Raising a lower bound a few operators at a time: 6 electrons in 5 orbitals of carbamic acid with its C–O4 bond stretched to 3.35 Å

Carbamic acid (CH₃NO₂, SMILES NC(=O)O, with its heavy atoms numbered from the left), with its C–O4 bond stretched from 1.35 to 3.35 Å. It lies in the xy plane. Bond lengths in Å: N–C 1.35; C–O3 1.20. We keep 6 electrons in 5 localized RHF/6-31G orbitals, and freeze the other 26. Filled in the mean field: 1 = πz(C–O3), 2 = π(C–O3), 3 = σ(C–O4). Empty: 4 = σ*(O3–C–O4), 5 = πz*(N–C–O3).

Let a_p and b_p remove an up and a down electron from orbital p, and E_pq = a_p†a_q + b_p†b_q. Then H = Σ h_pq E_pq + ½ Σ (pq|rs) (E_pq E_rs − δ_qr E_ps) is defined by these rounded integrals, with h_pq = h_qp and (pq|rs) = (qp|rs) = (rs|pq). Any others are set to zero. That can drop small repulsion integrals, apart from their mean field, which we add to h. With that and the rounding, this H is only a model of the active space. Energies are in millihartree.
h11 = −2824, h22 = −2790, h33 = −1617, h44 = −2061, h55 = −2034, h15 = −257, h23 = −89, h24 = −293, h34 = 335
(11|11) = 650, (11|22) = 577, (11|33) = 209, (11|44) = 402, (11|55) = 474, (22|22) = 617, (22|33) = 229, (22|44) = 430, (22|55) = 441, (33|33) = 466, (33|44) = 359, (33|55) = 251, (44|44) = 448, (44|55) = 410, (55|55) = 532
(12|12) = 28, (13|13) = 3, (14|14) = 13, (15|15) = 122, (23|23) = 31, (24|24) = 127, (25|25) = 14, (34|34) = 172, (35|35) = 11, (45|45) = 23
(11|15) = 124, (11|23) = 8, (11|24) = 124, (11|34) = −118, (22|15) = 97, (22|23) = 8, (22|24) = 131, (22|34) = −121, (33|15) = −29, (33|23) = −18, (33|24) = −68, (33|34) = 105, (44|15) = −3, (44|23) = 25, (44|24) = −12, (44|34) = −60, (55|15) = −34, (55|23) = 51, (55|24) = −4, (55|34) = −140
(12|14) = 9, (12|25) = 8, (12|35) = −6, (12|45) = 14, (13|14) = −5, (13|25) = −5, (13|35) = −4, (13|45) = 5, (14|25) = 12, (14|35) = 5, (14|45) = −4, (15|23) = −33, (15|24) = 97, (15|34) = 14, (23|24) = −34, (23|34) = −59, (24|34) = −6, (25|35) = 8, (25|45) = −8, (35|45) = −15

E₀ is the lowest energy of this finite-basis H for 6 electrons with total spin 0. ⟨H⟩ is linear in the moments γ_pq = ⟨E_pq⟩ and Γ(pq|rs) = ⟨E_pq E_rs⟩ − δ_qr γ_ps, the spin-free one- and two-electron reduced density matrices (RDMs). As H is real, we can take the state to be real, with γ_pq = γ_qp and Γ(pq|rs) = Γ(rs|pq) = Γ(qp|sr). Minimizing ⟨H⟩ over all values of the moments that meet a chosen set of necessary conditions is a semidefinite program, and gives a lower bound (the variational 2-RDM method, or bootstrap).

Our operators are the excitations E_pq, the triplet excitations M_pq = √6 b_p†a_q, the singlet pairs S_pq = b_q a_p + b_p a_q, the triplet pairs T_pq = √6 a_q a_p, the hole pairs S† and T†, and c_p = √2 a_p and c†. The square roots only clear fractions. Averaging a state over all directions of its spin leaves γ and Γ unchanged, so we always do so, for trial states too. Then γ and Γ determine the averages of our operators' products. Normal ordering gives
⟨E_pq†E_rs⟩ = δ_pr γ_qs + Γ(qp|rs)
⟨M_pq†M_rs⟩ = 3δ_pr γ_qs − Γ(qp|rs) − 2Γ(qs|rp)
⟨S_pq†S_rs⟩ = Γ(pr|qs) + Γ(ps|qr)
⟨T_pq†T_rs⟩ = Γ(pr|qs) − Γ(ps|qr)
For holes, add 2δ_pq w_rs + 2δ_rs w_pq − δ_ps w_rq − δ_rq w_ps to each Γ(pq|rs), where w = δ − γ.

The N-representability conditions that we impose are:
- Sum rules, two for the number of electrons and one for the total spin: Σ γ_pp = 6, Σ_r Γ(pq|rr) = 5γ_pq and Σ_r Γ(pr|rq) = −γ_pq.
- Box bounds: 0 ≤ γ_pp ≤ 2, 0 ≤ Γ(pp|qq) ≤ 4, and any other γ is within ±1 and Γ within ±2.
- ⟨A†A⟩ ≥ 0 for each single operator A above.
- The square O†O has ⟨O†O⟩ ≥ 0 for every real combination O of the operators in a chosen basis, so that their moment matrix ⟨A†B⟩ is positive semidefinite. It has a block for each type of operator, and the constant 1 counts as type E. Complete blocks give the P (S, T), Q (S†, T†) and G (E, M) conditions.

This H is small enough to diagonalize, so we do that first. To make a trial state, we take the main kets of the exact lowest state, and optimize and round their amplitudes. This trial state, which we don't normalize, gives an upper bound. In its kets, pq creates the singlet pair a_p†b_q† + a_q†b_p†, and pp creates a_p†b_p†.
ψ = 100|11 22 33⟩ − 44|11 22 44⟩ − 20|11 22 34⟩ − 11|22 33 55⟩ − 9|11 33 44⟩ − 7|11 23 44⟩ − 7|15 24 33⟩ + 6|22 44 55⟩ − 5|15 22 33⟩ + 5|15 22 44⟩ − 4|15 23 44⟩ + 3|11 24 33⟩ − 3|15 33 44⟩ − 3|24 33 55⟩ − 2|14 22 35⟩ + 2|22 34 55⟩ + |11 23 55⟩ + |12 33 45⟩
Its energy is U ≈ −8920.963, and its correlation energy, counted from its first ket, is 128. The orbitals hold 1.94, 1.95, 1.63, 0.42 and 0.06 electrons. By the gap we mean U minus the lower bound, and by a gain or loss a rise or fall of the lower bound. We also solve with complete blocks beforehand, and use that bound and E₀ to judge our progress and decide when to stop.

We start with the operators that come nearest to annihilating ψ, those whose ⟨A†A⟩ in ψ is under 0.1 times its average over all states with this number and spin:
Block E: E12, E13, E14, E21, E23, E24, E25, E35, E45, E55
Block M: M11, M12, M13, M14, M15, M21, M22, M23, M24, M25, M35, M45, M55
Block S: S15, S25, S35, S45, S55
Block S†: S11†, S12†, S13†, S14†, S22†, S23†, S24†, S25†
Block T: T15, T25, T34, T35, T45
Block T†: all but T14†, T25†, T35† and T45†
Block c: c5
Block c†: c1†, c2†
The bound is then −13298.

At each step we look for single operators or small groups that would rule out the current minimizer, and shortlist them, mainly by cheap estimates that use ψ. We try each candidate by solving again, and keep the one that raises the bound most per operator. Those that we show or work through are picked afterwards: the winner, and a sample that favours large gains and violations. Choices are made before rounding, and ties or very near ties are broken arbitrarily. Gains, losses and computed bounds follow from the rounded gaps, so a very small gain or loss shows as zero. Moments, matrix entries, weights and other diagnostics are each rounded from unrounded values, so they can disagree in the last digits, or show as zero when small. Numbers are computed in floating point unless they are called proved. Proved bounds are rounded outwards, and the windows between them come from the printed numbers, as do percentages. By the minimizer we mean the optimal moments, taken near their analytic centre if they aren't unique.

The dual solution is a certificate: it writes ⟨H⟩ as the bound plus nonnegative terms, such as weighted squares. A term's slack is its value in ψ, so the slacks add up to the gap and show where the bound, or ψ, falls short. In a tight certificate, an operator's square can therefore have a large weight only if the operator nearly annihilates ψ. A certificate's split into squares isn't unique, so squares that we quote in different places can come from different splits. In tables, O combines the new operators, and perhaps some already in the basis, so that its square has a negative average at the minimizer.

Step 1. The gap is 4377. We try 52 candidates, and show 6.
The off-diagonal moments that lower the minimizer's energy most, relative to ψ, are Γ(22|34) = 2 (−0.34 in ψ; coefficient −242 in ⟨H⟩, counting every term with this moment), Γ(11|34) = 1.71 (−0.33 in ψ; coefficient −236 in ⟨H⟩), Γ(33|34) = −2 (−0.31 in ψ; coefficient 210 in ⟨H⟩) and Γ(11|24) = −1.37 (0.06 in ψ; coefficient 248 in ⟨H⟩).
add | O | ⟨O†O⟩ | in ψ | gain
E33 | E24 − 0.8 E33 | −1.6 | 1.9 | 163
E51 | E51 + 0.9 E24 | −3.1 | 1.6 | 519
M42 | M42 − 0.7 M15 − 0.7 M24 | −14 | 4.2 | 412
M52 | M13 + M52 | −12 | 5.8 | 446
S11 | S11 + 0.9 S55 | −4.8 | 3.1 | 226
S34† | S34† − 0.7 S22† − 0.7 S23† | −12 | 0.1 | 750
We keep S34†, which puts a singlet pair into σ(C–O4) and σ*(O3–C–O4). The new certificate has S34† in the square of S34† − 0.43 S23† + 0.15 S24† − 0.13 S22† + …, with weight 134, and its cross terms with S34† supply −115 of the coefficient −118 of Γ(23|34) in ⟨H⟩.

Step 2. The gap is 3627. We try 50 candidates, and show 8.
Slack in each block or other part of the certificate, leaving out any that rounds to zero: box bounds 2841, single operators 711, E 14, M 27, S 3, S† 27, T 1, T† 3.
The minimizer has Γ(14|14) = −2 (0.00 in ψ; coefficient 13 in ⟨H⟩), Γ(14|35) = −2 (−0.05 in ψ; coefficient 10 in ⟨H⟩), γ11 = 1.32, γ44 = 1.05, γ55 = 1.45, Γ(14|41) = −0.07, Γ(14|53) = −0.10 and Γ(35|53) = −0.43. For O = E41 + 0.8 E14 + 0.7 E35,
⟨O†O⟩ = [γ11 + Γ(14|41)] + 0.64[γ44 + Γ(14|41)] + 0.49[γ55 + Γ(35|53)] + 1.6Γ(14|14) + 1.4Γ(14|35) + 1.12Γ(14|53) = 1.25 + 0.63 + 0.50 − 3.20 − 2.80 − 0.11 = −3.73, against 1.5 in ψ.
Adding E41 would constrain Γ(14|25), Γ(14|14) and Γ(14|35), whose box-bound terms have slack 50 + 26 + 20 = 96. It gains 64.
Other candidates:
add | O | ⟨O†O⟩ | in ψ | gain
E54 | E54 + 0.7 E13 − 0.7 E35 | −4.0 | 0.40 | 139
M31 | M13 − M31 | −11 | 1.2 | 206
M42 | M24 − M42 | −10 | 4.0 | 292
M52 | M13 + M52 | −12 | 5.8 | 463
M53 | M14 − 0.9 M53 | −9.5 | 3.8 | 214
S33† | S33† + S34† | −12 | 0.2 | 1234
S33†, S44†, S55† | S11† + S33† + S44† + S55† | −47 | 3.9 | 2289
We keep S33†, which puts a singlet pair into σ(C–O4).

Step 3. The gap is 2393. We try 51 candidates.
Terms with most slack, taking at most one from each block: 194(2 + Γ(15|24)) has 341; the square of E51 with weight 123 has 242; 127(2 + Γ(24|24)) has 238.
Off the diagonal, the energy is lowered most by γ34 = −0.85 (−0.17 in ψ; coefficient 670 in ⟨H⟩), Γ(15|22) = −2 (−0.19 in ψ; coefficient 194 in ⟨H⟩), Γ(15|24) = −2 (−0.24 in ψ; coefficient 194 in ⟨H⟩) and Γ(34|55) = 1.17 (−0.01 in ψ; coefficient −280 in ⟨H⟩).
As a check, we then solve for each operator not yet in block E, with these gains: the constant → 44; E11 → 47; E15 → 114; E22 → 41; E31 → 31; E32 → 3; E33 → 2; E34 → 62; E41 → 64; E42 → 186; E43 → 19; E44 → 34; E51 → 495; E52 → 205; E53 → 107; E54 → 145.
And for each not yet in block M: M31 → 199; M32 → 63; M33 → 8; M34 → 56; M41 → 174; M42 → 278; M43 → 50; M44 → 8; M51 → 366; M52 → 421; M53 → 212; M54 → 226.
And for each not yet in block S: S11 → 187; S12 → 127; S13 → 54; S14 → 35; S22 → 22; S23 → 21; S24 → 21; S33 → 15; S34 → 43; S44 → 34.
And for each not yet in block S†: S15† → 104; S35† → 166; S44† → 592; S45† → 133; S55† → 418.
The best of these is also the best of our candidates. We keep S44†, which puts a singlet pair into σ*(O3–C–O4). To see why S33† and S44† go together, note that S33†|11 22 44⟩ = S44†|11 22 33⟩. These kets have amplitudes −44 and 100 in ψ, so they cancel in S33† + 0.44 S44†. Its square averages to 0.0051 in ψ, against 0.60 for S33† alone. The new certificate has S44† in the square of S33† + 0.86 S44† + 0.74 S22† + 0.08 S11† + …, with weight 50, and its cross terms with S44† supply all of the coefficient 172 of Γ(34|34) in ⟨H⟩.

Step 4. The gap is 1801. We try 51 candidates, and show 10.
The minimizer has γ23 = 0.88 (0.06 in ψ; coefficient −178 in ⟨H⟩), γ55 = 1.46 (0.06 in ψ), Γ(23|55) = −0.48 (0.00 in ψ; coefficient 102 in ⟨H⟩), γ33 = 1.22, Γ(23|32) = −0.34 and Γ(55|55) = 0.92. For O = E23 + 0.8 E55 − 1.3,
⟨O†O⟩ = [γ33 + Γ(23|32)] + 0.64[γ55 + Γ(55|55)] + 1.69 + 1.6Γ(23|55) − 2.6γ23 − 2.08γ55 = 0.88 + 1.52 + 1.69 − 0.77 − 2.29 − 3.04 = −2.01, against 1.5 in ψ.
Adding the constant gains 61.
Other candidates:
add | O | ⟨O†O⟩ | in ψ | gain
E15, E51 | E51 + 0.9 E15 + 0.9 E24 | −10 | 1.3 | 874
E51 | E51 + 0.9 E24 | −3.4 | 1.6 | 515
M42 | M15 − 0.9 M42 | −8.1 | 3.8 | 76
M51 | M51 − 0.7 M15 − 0.7 M24 | −15 | 4.8 | 367
M52 | M52 + 0.7 M13 − 0.7 M14 | −16 | 5.3 | 433
M54 | M13 − M54 | −11 | 1.3 | 233
S12 | S12 + S45 | −6.4 | 1.7 | 126
S55† | S55† + 0.7 S23† + 0.7 S33† | −11 | 4.0 | 463
T14† | T12† + 0.9 T14† | −1.7 | 0.04 | 62
We keep E51, which moves an electron from πz(C–O3) to πz*(N–C–O3). The new certificate has E51 in the square of E51 + 0.84 E24 − 0.29 E23 + 0.13 E55, with weight 115, and its cross terms with E51 supply all of the coefficient 194 of Γ(15|24) in ⟨H⟩.

Step 5. The gap is 1286. We try 52 candidates, and show 10.
Slack by part: box bounds 855, single operators 171, E 195, M 13, S 2, S† 45, T† 5.
Terms with most slack: 122(2 + Γ(15|15)) has 218; the square of E51 + 0.83 E24 − 0.28 E23 + 0.13 E55 with weight 115 has 183; the square of S55† with weight 32 has 123.
(a) The minimizer has Γ(15|15) = −2 (−0.22 in ψ; coefficient 122 in ⟨H⟩), Γ(11|55) = 2.19 (0.03 in ψ), γ11 = 1.53, γ55 = 1.44 and Γ(15|51) = −1.23. For O = M15 − M51,
⟨O†O⟩ = [3γ55 − 2Γ(11|55) − Γ(15|51)] + [3γ11 − 2Γ(11|55) − Γ(15|51)] + 6Γ(15|15) = 1.17 + 1.44 − 12.00 = −9.39, against 4.5 in ψ.
Adding M51 would constrain Γ(15|15), Γ(14|25), Γ(15|22) and Γ(13|25), whose box-bound terms have slack 218 + 50 + 49 + 20 = 337. It gains 314.
(b) The minimizer has Γ(35|45) = 2 (0.00 in ψ; coefficient −30 in ⟨H⟩) and γ55 = 1.44 (0.06 in ψ). For A = S55†, B = S11† and C = S34†,
⟨A†A⟩ = 4 − 4γ55 + 2Γ(55|55) = 0
⟨A†B⟩ = 2Γ(15|15) = −4, ⟨B†B⟩ = 4 − 4γ11 + 2Γ(11|11) = 0.00
⟨A†C⟩ = 2Γ(35|45) = 4, ⟨B†C⟩ = 2Γ(13|14) = 0.00, ⟨C†C⟩ = 2 − γ33 − γ44 + Γ(33|44) + Γ(34|43) = 0.21
So O = A + 0.7B − 0.7C has ⟨O†O⟩ = −11, against 3.3 in ψ.
Adding S55† would constrain Γ(15|15), Γ(35|45), Γ(45|45), Γ(25|45) and 3 more, whose box-bound terms have slack 218 + 60 + 46 + 32 + 82 = 438. It gains 464.
(c) The minimizer has Γ(15|34) = −2 (0.00 in ψ; coefficient 28 in ⟨H⟩), Γ(14|35) = −2 (−0.05 in ψ; coefficient 10 in ⟨H⟩), Γ(33|55) = 1.54 (0.09 in ψ), γ33 = 1.28, γ44 = 0.88, Γ(11|44) = 1.33, Γ(14|41) = −0.33 and Γ(35|53) = −0.62. For O = M14 − 0.9 M53,
⟨O†O⟩ = [3γ44 − 2Γ(11|44) − Γ(14|41)] + 0.81[3γ33 − 2Γ(33|55) − Γ(35|53)] + 1.8[Γ(14|35) + 2Γ(15|34)] = 0.31 + 1.12 − 10.80 = −9.37, against 3.8 in ψ.
Adding M53 would constrain Γ(15|33), Γ(35|45), Γ(15|34), Γ(25|35) and 2 more, whose box-bound terms have slack 91 + 60 + 56 + 32 + 42 = 281. It gains 205.
Gains from other candidates: E15 → 359; E42 → 95; E43 → 43; M52 → 196; M54 → 231; S11 → 145; S14 → 34.
We keep S55†, which puts a singlet pair into πz*(N–C–O3).

Step 6. The gap is 822. We try 49 candidates.
Terms with most slack: the square of E51 + 0.83 E24 − 0.28 E23 + 0.13 E55 with weight 115 has 183; the square of S55† + 0.54 S11† + 0.26 S44† − 0.24 S34† + … with weight 31 has 105.
Off the diagonal, the energy is lowered most by Γ(15|22) = −2 (−0.19 in ψ; coefficient 194 in ⟨H⟩), γ34 = −0.65 (−0.17 in ψ; coefficient 670 in ⟨H⟩) and Γ(15|42) = −1.58 (0.05 in ψ; coefficient 194 in ⟨H⟩).
As a check, we then solve for each operator not yet in block E, with these gains: the constant → 71; E11 → 57; E15 → 116; E22 → 109; E31 → 33; E32 → 13; E33 → 108; E34 → 103; E41 → 43; E42 → 92; E43 → 43; E44 → 90; E52 → 115; E53 → 14; E54 → 35.
And for each not yet in block M: M31 → 162; M32 → 49; M33 → 5; M34 → 73; M41 → 61; M42 → 58; M43 → 29; M44 → 5; M51 → 115; M52 → 107; M53 → 109; M54 → 104.
And for each not yet in block S: S11 → 3; S12 → 63; S13 → 45; S14 → 34; S22 → 0; S23 → 0; S24 → 0; S33 → 0; S34 → 0; S44 → 0.
And for each not yet in block T: T12 → 70; T13 → 0; T14 → 12; T23 → 0; T24 → 40.
The best of these is also the best of our candidates. We keep M31, which moves an electron from πz(C–O3) to σ(C–O4) and flips its spin.

Step 7. The gap is 660. We try 47 candidates, and show 8.
Slack by part: box bounds 257, single operators 80, E 169, M 21, S 3, S† 125, T† 5.
The minimizer has Γ(15|22) = −2 (−0.19 in ψ; coefficient 194 in ⟨H⟩), Γ(22|34) = −1.67 (−0.34 in ψ; coefficient −242 in ⟨H⟩), Γ(22|22) = 0 (1.92 in ψ), γ22 = 0.80, γ44 = 0.89, γ55 = 1.36, Γ(15|43) = −1.04, Γ(15|51) = −1.36 and Γ(34|43) = −0.53. For O = E15 + E22 + 0.8 E34,
⟨O†O⟩ = [γ55 + Γ(15|51)] + [γ22 + Γ(22|22)] + 0.64[γ44 + Γ(34|43)] + 2Γ(15|22) + 1.6Γ(15|43) + 1.6Γ(22|34) = 0.00 + 0.80 + 0.23 − 4.00 − 1.66 − 2.67 = −7.30, against 3.3 in ψ.
Adding E15, E22 and E34 gains 275, and separately they gain 83, 38 and 73.
Other candidates:
add | O | ⟨O†O⟩ | in ψ | gain
E52 | E13 − 0.9 E52 | −2.9 | 1.6 | 130
M41 | M35 − 0.9 M41 | −7.0 | 3.7 | 113
M53 | M14 − 0.9 M53 | −10 | 3.8 | 67
S12 | S12 + S45 | −3.3 | 1.7 | 105
S45† | S13† + S45† | −7.4 | 1.5 | 114
T12 | T12 − T25 | −3.5 | 5.3 | 34
T35† | T13† + T35† | −7.9 | 0.93 | 105
We keep E52, which moves an electron from π(C–O3) to πz*(N–C–O3). The new certificate has E52 in the square of E12 + 0.67 E13 − 0.52 E14 − 0.44 E52 + …, with weight 52, and its cross terms with E52 supply all of the coefficient 24 of Γ(14|25) in ⟨H⟩.

Step 8. The gap is 530. We try 43 candidates, and show 6.
Terms with most slack: the square of E51 + 0.8 E24 − 0.44 E23 − 0.06 E55 with weight 121 has 197; the square of S55† + 0.73 S11† + 0.32 S44† − 0.28 S34† + … with weight 25 has 81.
Off the diagonal, the energy is lowered most by γ34 = −0.78 (−0.17 in ψ; coefficient 670 in ⟨H⟩), Γ(15|42) = −1.38 (0.05 in ψ; coefficient 194 in ⟨H⟩), γ15 = 0.36 (−0.09 in ψ; coefficient −514 in ⟨H⟩) and Γ(11|24) = −0.87 (0.06 in ψ; coefficient 248 in ⟨H⟩).
The minimizer has Γ(15|34) = −2 (0.00 in ψ; coefficient 28 in ⟨H⟩), Γ(14|35) = −2 (−0.05 in ψ; coefficient 10 in ⟨H⟩), γ33 = 1.30, γ44 = 0.75, Γ(11|44) = 1.30, Γ(14|41) = −0.42, Γ(33|55) = 1.28 and Γ(35|53) = −0.23. For O = M14 − 0.9 M53,
⟨O†O⟩ = [3γ44 − 2Γ(11|44) − Γ(14|41)] + 0.81[3γ33 − 2Γ(33|55) − Γ(35|53)] + 1.8[Γ(14|35) + 2Γ(15|34)] = 0.07 + 1.27 − 10.80 = −9.46, against 3.8 in ψ.
Adding M53 gains 75.
Other candidates:
add | O | ⟨O†O⟩ | in ψ | gain
E15 | E15 + 0.8 E24 | −1.9 | 0.20 | 71
E34 | E34 + 0.9 E51 | −3.0 | 2.0 | 54
M41 | M35 − 0.9 M41 | −7.1 | 3.7 | 71
S45† | S13† + 0.9 S45† | −6.3 | 1.2 | 43
T14 | T14 − T35 | −2.8 | 1.3 | 22
We keep M53, which moves an electron from σ(C–O4) to πz*(N–C–O3) and flips its spin.

If a square averages to −v at the minimizer, forcing it up to zero should raise the bound by about kv²/2, where k is its stiffness. A new operator often gains more than that, since it allows other squares too. One extra solve gives the stiffness of every square: 1/k = gᵀ(∇²Φ)⁻¹g, where g is the gradient of that average with respect to the independent moments, and Φ = −μ Σ log det is the interior-point solver's barrier, summed over the blocks and scalar inequalities, at the central path's point with μ = gap/200. These estimates can be a poor guide, so we leave them out at steps where box bounds account for much of the gap.

Step 9. The gap is 455. We try 43 candidates, and show 10.
The minimizer has Γ(14|35) = 2 (−0.05 in ψ; coefficient 10 in ⟨H⟩), γ11 = 1.64, γ55 = 1.28, Γ(14|41) = −0.29 and Γ(35|53) = −0.53. For O = E35 − 0.9 E41,
⟨O†O⟩ = [γ55 + Γ(35|53)] + 0.81[γ11 + Γ(14|41)] − 1.8Γ(14|35) = 0.75 + 1.09 − 3.60 = −1.76, against 1.4 in ψ.
Adding E41 would give the enlarged matrix the lowest eigenvalue −1.5, whose eigenvector's square has stiffness 11, which suggests a gain of 12. It gains 23.
Other candidates:
add | lowest eigenvector of the enlarged matrix | eigenvalue −v | eigenvector's square in ψ | k | kv²/2 | gain
E15 | 0.7 E15 + 0.7 E24 − 0.2 E23 + 0.1 E51 + … | −1.4 | 0.07 | 100 | 98 | 81
E22 | 0.6 E22 + 0.5 E51 + 0.4 E24 − 0.4 E23 + … | −1.1 | 1.6 | 49 | 30 | 23
M32 | 0.7 M32 + 0.6 M15 − 0.3 M11 + 0.3 M22 + … | −1.0 | 0.45 | 20 | 10 | 12
M33 | 0.7 M15 − 0.6 M33 − 0.3 M11 − 0.1 M23 + … | −2.0 | 0.09 | 54 | 108 | 46
M51 | 0.5 M23 + 0.4 M24 + 0.4 M51 − 0.4 M22 + … | −0.46 | 1.4 | 21 | 2 | 5
M54 | 0.7 M54 + 0.5 M53 − 0.3 M12 + 0.3 M14 + … | −3.5 | 1.5 | 13 | 80 | 56
S35†, S45† | 0.6 S35† − 0.6 S45† + 0.4 S13† + 0.2 S25† + … | −1.8 | 0.58 | 52 | 84 | 85
T35† | 0.7 T13† + 0.7 T35† + … | −3.1 | 0.47 | 29 | 139 | 50
T45† | 0.7 T13† − 0.7 T45† + 0.2 T12† | −2.9 | 2.1 | 3.8 | 16 | 21
We keep E15, which moves an electron from πz*(N–C–O3) to πz(C–O3).

Step 10. The gap is 374. We try 41 candidates, and show 12.
Slack by part: box bounds 69, single operators 24, E 192, M 56, S 2, S† 28, T† 3.
Terms with most slack: the square of E51 + 0.99 E24 − 0.58 E23 + 0.43 E15 + … with weight 95 has 135; the square of M13 + 0.49 M53 − 0.49 M14 + 0.4 M12 + … with weight 22 has 34.
(a) The minimizer has Γ(13|45) = 2 (−0.02 in ψ; coefficient 10 in ⟨H⟩), Γ(13|35) = −2 (0.05 in ψ; coefficient −8 in ⟨H⟩), γ11 = 1.45, γ15 = −0.21, γ55 = 1.20, Γ(13|31) = −0.44, Γ(35|53) = 0.16, Γ(35|54) = 0.61 and Γ(45|54) = −0.44. For O = E31 − 0.8 E45 + 0.7 E35,
⟨O†O⟩ = [γ11 + Γ(13|31)] + 0.64[γ55 + Γ(45|54)] + 0.49[γ55 + Γ(35|53)] − 1.6Γ(13|45) + 1.4[γ15 + Γ(13|35)] − 1.12Γ(35|54) = 1.01 + 0.49 + 0.67 − 3.20 − 3.09 − 0.68 = −4.80, against 0.36 in ψ.
Adding E31 would give eigenvalue −2.3 and stiffness 14, so we expect 37. It gains 38.
(b) The minimizer has Γ(13|35) = −2 (0.05 in ψ; coefficient −8 in ⟨H⟩) and γ55 = 1.20 (0.06 in ψ). For A = T35† and B = T13†,
⟨A†A⟩ = 6 − 3γ33 − 3γ55 + Γ(33|55) − Γ(35|53) = 0
⟨A†B⟩ = 3γ15 + Γ(13|35) − Γ(15|33) = −3.80, ⟨B†B⟩ = 6 − 3γ11 − 3γ33 + Γ(11|33) − Γ(13|31) = 0.61
So O = A + 0.9B has ⟨O†O⟩ = −6.3, against 0.94 in ψ.
Adding T35† would give eigenvalue −3.5 and stiffness 38, so we expect 233. It gains 62.
(c) The minimizer has Γ(15|43) = −1.47 (0.00 in ψ; coefficient 28 in ⟨H⟩), Γ(11|44) = 0.88, Γ(14|41) = −0.24 and Γ(33|55) = 1.05. For O = T14 − T35,
⟨O†O⟩ = [Γ(11|44) − Γ(14|41)] + [Γ(33|55) − Γ(35|53)] − 2[Γ(13|45) − Γ(15|43)] = 1.12 + 0.89 − 6.94 = −4.93, against 1.3 in ψ.
Adding T14 would give eigenvalue −3.2 and stiffness 4.3, so we expect 22. It gains 18.
Gains from other candidates: E33 → 53; E54 → 54; M33 → 53; M44 → 53; M54 → 34; S35† → 9; S45† → 38; T25† → 61; T35† and T45† → 98.
We keep T35†, which puts a triplet pair into σ(C–O4) and πz*(N–C–O3).

Step 11. The gap is 312. We try 41 candidates.
As a check, we then solve for each operator not yet in block E, with these gains: the constant → 16; E11 → 30; E22 → 42; E31 → 13; E32 → 3; E33 → 3; E34 → 21; E41 → 9; E42 → 15; E43 → 15; E44 → 17; E53 → 8; E54 → 15.
And for each not yet in block M: M32 → 11; M33 → 1; M34 → 8; M41 → 25; M42 → 2; M43 → 9; M44 → 1; M51 → 13; M52 → 17; M54 → 29.
And for each not yet in block S: S11 → 0; S12 → 1; S13 → 4; S14 → 0; S22 → 0; S23 → 0; S24 → 0; S33 → 0; S34 → 0; S44 → 0.
And for each not yet in block S†: S15† → 32; S35† → 9; S45† → 4.
And for each not yet in block T: T12 → 0; T13 → 4; T14 → 6; T23 → 0; T24 → 0.
And for each not yet in block T†: T14† → 50; T25† → 56; T45† → 36.
The best of these is also the best of our candidates. We keep T25†, which puts a triplet pair into π(C–O3) and πz*(N–C–O3).

Step 12. The gap is 256.0. We try 41 candidates, and show 10.
Slack by part: box bounds 16, single operators 2, E 128, M 39, S 2, S† 48, T† 21.
add | eigenvector | −v | in ψ | k | kv²/2 | gain
E11, E34 | 0.6 E34 + 0.5 E15 + 0.4 E11 + 0.3 E51 + … | −2.7 | 0.75 | 33 | 120 | 77.2
E34 | 0.7 E34 + 0.6 E15 + 0.4 E51 + 0.2 E24 + … | −1.6 | 0.36 | 38 | 49 | 22.6
E43 | 0.7 E43 + 0.5 E51 + 0.4 E15 + 0.3 E23 + … | −1.9 | 1.2 | 33 | 60 | 30.1
E53 | 0.7 E14 − 0.6 E53 − 0.2 E12 + 0.1 E13 + … | −1.1 | 0.69 | 15 | 9.1 | 6.2
M54 | 0.7 M53 + 0.7 M54 − 0.3 M13 − 0.04 M21 + … | −2.8 | 2.2 | 13 | 51 | 34.0
S11 | 0.8 S15 + 0.6 S11 − 0.09 S55 | −0.87 | 1.4 | 34 | 13 | 12.8
S13 | 0.8 S45 − 0.5 S13 − 0.4 S35 − 0.06 S25 | −0.28 | 0.35 | 65 | 2.5 | 4.9
S15† | 0.7 S15† − 0.5 S55† + 0.5 S11† + 0.09 S22† + … | −1.4 | 1.1 | 48 | 47 | 57.0
T14 | 0.7 T35 − 0.7 T14 + 0.04 T45 + … | −3.0 | 0.61 | 4.6 | 21 | 8.1
T14† | 0.7 T14† − 0.6 T35† + 0.3 T12† − 0.1 T25† + … | −3.9 | 0.46 | 5.8 | 44 | 84.8
We keep T14†, which puts a triplet pair into πz(C–O3) and σ*(O3–C–O4).

Step 13. The gap is 171.2. We try 38 candidates, and show 8.
Slack by part: box bounds 8, single operators 1, E 88, M 35, S 2, S† 19, T† 18.
Terms with most slack: the square of E24 + 0.63 E51 − 0.32 E23 + 0.28 E15 + … with weight 153 has 77.
add | eigenvector | −v | in ψ | k | kv²/2 | gain
E33 | 0.7 E24 + 0.5 E15 + 0.5 E51 − 0.2 E33 + … | −0.067 | 0.38 | 190 | 0.4 | 0.7
E34 | 0.7 E34 + 0.5 E51 + 0.3 E24 + 0.2 E15 + … | −1.0 | 0.65 | 63 | 32 | 14.5
E42 | 0.8 E15 + 0.4 E42 + 0.3 E24 + 0.2 E51 + … | −0.32 | 0.16 | 230 | 12 | 9.0
E43 | 0.8 E15 + 0.6 E43 + 0.1 E51 + 0.1 E23 + … | −0.93 | 0.58 | 49 | 21 | 9.0
M41 | 0.7 M25 + 0.4 M31 − 0.4 M41 + 0.4 M35 + … | −1.1 | 0.65 | 42 | 25 | 22.5
S45† | 0.8 S12† + 0.5 S45† − 0.3 S13† + 0.2 S14† + … | −0.82 | 0.37 | 60 | 20 | 19.5
T13 | 0.9 T45 − 0.5 T13 − 0.07 T35 + 0.07 T25 | −1.5 | 1.4 | 8.7 | 10 | 5.2
T45† | 0.8 T13† − 0.5 T45† + 0.3 T35† + 0.1 T12† + … | −2.3 | 1.3 | 8.9 | 24 | 16.7
We keep M41, which moves an electron from πz(C–O3) to σ*(O3–C–O4) and flips its spin.

Step 14. The gap is 148.7. We try 36 candidates, and show 6.
add | eigenvector | −v | in ψ | k | kv²/2 | gain
E34 | 0.7 E34 + 0.5 E51 + 0.4 E15 + 0.3 E24 + … | −1.0 | 0.54 | 90 | 45 | 24.8
E53 | 0.8 E14 − 0.6 E53 + 0.1 E13 + … | −1.4 | 0.60 | 22 | 22 | 6.7
M54 | 0.7 M54 − 0.4 M14 − 0.4 M13 + 0.3 M53 + … | −1.8 | 0.85 | 9.1 | 15 | 16.7
S12 | 0.8 S45 − 0.6 S35 + 0.2 S12 − 0.1 S25 | −0.072 | 0.084 | 450 | 1.2 | 2.7
S35† | 0.6 S14† + 0.6 S35† − 0.4 S13† + 0.3 S25† + … | −0.75 | 0.10 | 65 | 18 | 25.1
T45† | 0.7 T13† − 0.6 T45† + 0.3 T35† + 0.2 T12† + … | −2.4 | 1.3 | 11 | 32 | 22.8
We keep S35†, which puts a singlet pair into σ(C–O4) and πz*(N–C–O3). Note that S25†|11 23 44⟩ = −S35†|11 22 44⟩. These kets have amplitudes −7 and −44 in ψ, so they cancel in S25† + 0.16 S35†. Its square averages to 0.018 in ψ, against 0.030 for S25† alone. The new certificate has S35† in the square of S25† + 0.93 S12† + 0.61 S14† + 0.32 S35† + …, with weight 57, and its cross terms with S35† supply 23 of the coefficient 28 of Γ(15|43) in ⟨H⟩.

Step 15. The gap is 123.6. We try 34 candidates, and show 8.
Terms with most slack: the square of E24 + 0.52 E51 + 0.27 E15 − 0.25 E23 + … with weight 129 has 40; the square of M25 + 0.52 M31 + 0.41 M35 − 0.41 M41 + … with weight 35 has 19; the square of S22† + 0.84 S33† + 0.78 S11† + 0.76 S44† + … with weight 43 has 13.
Off the diagonal, the energy is lowered most by γ34 = −0.32 (−0.17 in ψ; coefficient 670 in ⟨H⟩), Γ(15|24) = −0.72 (−0.24 in ψ; coefficient 194 in ⟨H⟩) and γ15 = 0.07 (−0.09 in ψ; coefficient −514 in ⟨H⟩).
add | eigenvector | −v | in ψ | k | kv²/2 | gain
E41 | 0.8 E35 − 0.6 E41 + 0.2 E25 − 0.1 E45 + … | −1.0 | 0.58 | 25 | 13 | 5.9
E53 | 0.8 E14 − 0.6 E53 + 0.07 E35 − 0.07 E13 + … | −1.3 | 0.57 | 27 | 23 | 7.9
M32 | 0.7 M22 − 0.5 M24 + 0.3 M32 + 0.3 M23 + … | −0.088 | 0.078 | 98 | 0.4 | 1.3
M34, M43, M51 | 0.6 M15 − 0.6 M34 + 0.4 M43 − 0.3 M51 + … | −2.0 | 0.53 | 7.4 | 15 | 9.7
M52 | 0.9 M14 − 0.3 M12 − 0.2 M52 − 0.09 M53 + … | −0.24 | 0.29 | 130 | 3.7 | 4.6
M54 | 0.7 M54 − 0.6 M45 + 0.2 M53 − 0.2 M35 + … | −1.4 | 0.71 | 3.1 | 3.0 | 3.6
T13 | 0.9 T45 − 0.5 T13 + 0.1 T25 − 0.09 T35 | −1.3 | 1.3 | 12 | 10 | 4.7
T45† | 0.8 T13† − 0.5 T45† + 0.3 T35† + 0.2 T12† + … | −2.0 | 1.1 | 14 | 28 | 20.2
We keep T45†, which puts a triplet pair into σ*(O3–C–O4) and πz*(N–C–O3). Note that T12†|15 24 33⟩ = −T45†|11 22 33⟩. These kets have amplitudes −7 and 100 in ψ, so they cancel in T12† − 0.07 T45†. Its square averages to 0.012 in ψ, against 0.037 for T12† alone. The new certificate has T45† in the square of T12† + 0.36 T35† + 0.32 T14† − 0.17 T45† + …, with weight 48, and its cross terms with T45† supply −5.2 of the coefficient −8 of Γ(14|45) in ⟨H⟩.

Step 16. The gap is 103.4. We try 29 candidates, and show 11.
Slack by part: single operators 6, E 29, M 34, S 1, S† 18, T† 15.
(a) The minimizer has Γ(23|23) = 0.18 (0.05 in ψ; coefficient 31 in ⟨H⟩), γ22 = 1.77 (1.95 in ψ), Γ(23|32) = −1.62 (−1.57 in ψ; coefficient 31 in ⟨H⟩) and γ33 = 1.66. For O = E23 − 0.7 E32,
⟨O†O⟩ = [γ33 + Γ(23|32)] + 0.49[γ22 + Γ(23|32)] − 1.4Γ(23|23) = 0.040 + 0.074 − 0.252 = −0.138, against 0.17 in ψ.
Adding E32 would give eigenvalue −0.10 and stiffness 120, so we expect 0.6. It gains 1.4.
(b) The minimizer has Γ(45|45) = −0.71 (0.00 in ψ; coefficient 23 in ⟨H⟩), Γ(44|55) = 0.45 (0.05 in ψ), γ44 = 0.31, γ55 = 0.36 and Γ(45|54) = −0.21. For O = M45 − M54,
⟨O†O⟩ = [3γ55 − 2Γ(44|55) − Γ(45|54)] + [3γ44 − 2Γ(44|55) − Γ(45|54)] + 6Γ(45|45) = 0.39 + 0.24 − 4.26 = −3.63, against 1.3 in ψ.
Adding M54 would give eigenvalue −1.9 and stiffness 2.2, so we expect 4.0. It gains 3.7.
(c) The minimizer has Γ(15|24) = −0.68 (−0.24 in ψ; coefficient 194 in ⟨H⟩), Γ(15|51) = −0.27 (0.03 in ψ; coefficient 122 in ⟨H⟩) and Γ(24|42) = −0.01. For O = E15 + 0.4 E42,
⟨O†O⟩ = [γ55 + Γ(15|51)] + 0.16[γ22 + Γ(24|42)] + 0.8Γ(15|24) = 0.090 + 0.282 − 0.544 = −0.172, against 0.15 in ψ.
Adding E42 would give eigenvalue −0.29 and stiffness 430, so we expect 18. It gains 20.0.
Gains from other candidates: M32 → 0.6; M33 → 2.3; M44 → 2.3; M51 → 1.6; M52 → 6.5; S12 → 4.6; S44 → 1.2; S45† → 17.3.
We keep E42, which moves an electron from π(C–O3) to σ*(O3–C–O4).

Steps 17 to 22, showing only what we keep:
step | gap | add | O | ⟨O†O⟩ | in ψ | gain
17 | 83.4 | S15† | S15† + 0.9 S11† | −0.62 | 0.033 | 13.6
18 | 69.8 | S45† | S12† − 0.6 S35† + 0.5 S45† | −0.40 | 0.28 | 18.9
19 | 50.9 | M54 | M45 − M54 | −4.5 | 1.3 | 4.8
20 | 46.1 | E22, E34 | E15 + 0.7 E34 − 0.5 E55 + 0.3 E22 + 0.3 E51 | −0.32 | 0.40 | 17.2
21 | 28.88 | E43 | E34 + 0.5 E43 + 0.2 E22 | −0.34 | 0.13 | 6.83
22 | 22.05 | E33 | E34 + 0.5 E43 + 0.4 E33 − 0.3 E55 − 0.1 E22 | −0.10 | 0.066 | 8.95

With 23 operators added, the bound is −8934.06 and the gap is 13.10. We stop here to keep the program small.

To judge what completing one block would gain, we can add up kv²/2 over the negative eigenvectors that it would have at the last minimizer:
block | lowest eigenvalue | Σ kv²/2 | gain
E | −0.044 | 2.7 | 6.18
M | −0.072 | 0.43 | 1.17
S | −0.19 | 1.9 | 1.52
T | 0.060 | 0 | 0.00
Completing every block, which gives all of P, Q and G, would leave a gap of 4.94. Adding the T1 and T2 conditions as well, ⟨O†O + OO†⟩ ≥ 0 for every cubic O, would leave 1.138.

To see which of the first 18 choices still matter, we take each out of the final basis in turn:
operators | gain when added | loss if removed now
S34† | 750 | 86.8
S33† | 1234 | 142.4
S44† | 592 | 77.8
E51 | 515 | 30.6
S55† | 464 | 19.2
M31 | 162 | 0.03
E52 | 130 | 0.06
M53 | 75 | 0.15
E15 | 81 | 42.6
T35† | 62 | 7.09
T25† | 56 | 4.73
T14† | 84.8 | 15.10
M41 | 22.5 | 0.97
S35† | 25.1 | 3.39
T45† | 20.2 | 5.32
E42 | 20.0 | 27.2
S15† | 13.6 | 21.4
S45† | 18.9 | 12.71

The sum-of-squares certificate for the conditions that we chose, rounded to rational numbers and verified in exact arithmetic, proves E₀ ≥ −8934.07. These are some of its main squares:
weight | operator | slack
152 | E15 + 0.82 E24 − 0.28 E23 + 0.25 E51 + … | 2.5
123 | S34† + 0.67 S33† − 0.37 S23† + 0.12 S44† + … | 0.2
108 | S11† + 0.56 S15† + 0.11 S55† + 0.08 S22† + … | 0.7
79 | S22† + 0.65 S24† + 0.23 S44† + 0.2 S33† + … | 0.4
53 | E34 + 0.45 E43 − 0.41 E55 + 0.41 E33 + … | 1.5
42 | S33† − 0.7 S24† + 0.42 S44† − 0.33 S15† + … | 1.0
Note that E24|15 24 33⟩ = 2 E51|11 22 33⟩ and E24|12 33 45⟩ = −E51|11 22 33⟩. In ψ, |15 24 33⟩, |12 33 45⟩ and |11 22 33⟩ have amplitudes −7, 1 and 100, so they cancel in E24 + 0.15 E51. Its square averages to 0.036 in ψ, against 0.065 for E24 alone.

With the trial state, we have proved −8934.07 ≤ E₀ ≤ −8920.96, a window of 13.11, or 10% of ψ's correlation energy. Our earlier diagonalization gave E₀ ≈ −8922.04, so the lower bound is off by 12.03 and the upper by 1.08.